Dicke model of 5 qubits

N = 5 qubits with Pauli matrices X, Y, Z couple to an untruncated mode through q = a + a† and y = ΣXᵢ/√N. In units of a's quantum,
H = a†a + 0.25ΣZᵢ + 0.3qy.
Enclose the ground energy E over all spin sectors, and ⟨q²⟩.

Bounds and percentage ranges are rounded outwards (lower ends down, upper ends up), and product states' energies are rounded up. Gaps and percentage errors come from the printed numbers.

With |A|² = A†A, a†a = |a − a†|²/4 + q²/4 − 1/2, so the commuting coordinates x = (q, y) have the potential xᵀKx/4, with K = [1, 0.6; 0.6, 0]. The qubits' splitting is Δ = 0.5. If their total spin were an oscillator (Holstein–Primakoff), the squared frequencies would be the eigenvalues of diag(1, 0.5)(K + diag(0, 0.5)), so z² − 1.25z + 0.07 = 0 and z ≈ 0.0588, 1.19. The unrounded roots estimate E as (Σ√z − 1.5)/2 − 1.25 ≈ −1.3331. A product state with ⟨X⟩ = 0, and each mode in its best Gaussian state, gives E ≤ −1.2500. Ritz's method on 486 permutation-symmetric states about it gives E ≤ −1.3244, a gain of C ≈ 0.0744.

From below, subtract |A|²/4 for one operator A on each mode and each qubit, as if the ground state were a Gaussian in x.
For a: A = (a − a†) + 0.95q + 0.44y. Its commutator leaves (0.95 − 1)/2 = −0.025.
For a qubit: A = −icY + 0.75(X − y/√5) + (0.29q + 0.6y)/√5. Its own X has the weight 0.75 + (0.6 − 0.75)/5 = 0.72, so c = 0.5/0.72 ≈ 0.69444 makes the commutator supply 0.25Z. In the sum over the group, Σ(X − y/√N)² = N − y² and its cross terms cancel, so the group costs 5(c² + 0.75²)/4 ≤ 1.306.
Let W's rows be the linear forms in x that end each A. What is left of K is
K + diag(0, 0.75²) − WᵀW = [0.0134, 0.008; 0.008, 0.0089].
That is positive semidefinite, with the nonzero pivots 0.013, 0.0041, so E ≥ −0.025 − 1.306 = −1.331.

With more digits, and with parts of W left out:
restriction | lower bound | gap/C | time
no x in the mode's A (adiabatic) | −1.751 | 5.7 | 9 ms
W diagonal | −1.640 | 4.2 | 9 ms
no q in the qubits' A | −1.357 | 0.44 | 8 ms
no y in the mode's A | −1.455 | 1.8 | 8 ms
no restriction | −1.3259 | 0.020 | 9 ms
The oscillator estimate is too low by 9.6% to 12% of C.

Re-optimized squares give H + 0.05q² ≥ −1.2642 and H − 0.01q² ≥ −1.3397. Subtracting E ≤ −1.3244 and dividing shows 1.204 ≤ ⟨q²⟩ ≤ 1.53 in the ground state, where a's vacuum has 1.

With one thing changed, and C taken afresh in each row:
change | product state's ⟨X⟩ | its energy | oscillator estimate | E | gap/C
mode–qubit couplings × 0.25 | 0 | −1.2500000 | −1.2538028 | [−1.2537944, −1.2537928] | 4.2e-4
× 0.5 | 0 | −1.250000 | −1.265912 | [−1.265750, −1.265720] | 0.0019
× 0.75 | 0 | −1.25000 | −1.28913 | [−1.28797, −1.28773] | 0.0064
× 1.5 | 0.787 | −1.398 | unstable | [−1.536, −1.502] | 0.33
× 2 | 0.938 | −2.017 | unstable | [−2.114, −2.044] | 2.6
each N × 4 | 0 | −5.00000 | −5.08308 | [−5.08086, −5.08017] | 0.0086
each N × 20 | 0 | −25.00000 | −25.08308 | [−25.08260, −25.08241] | 0.0023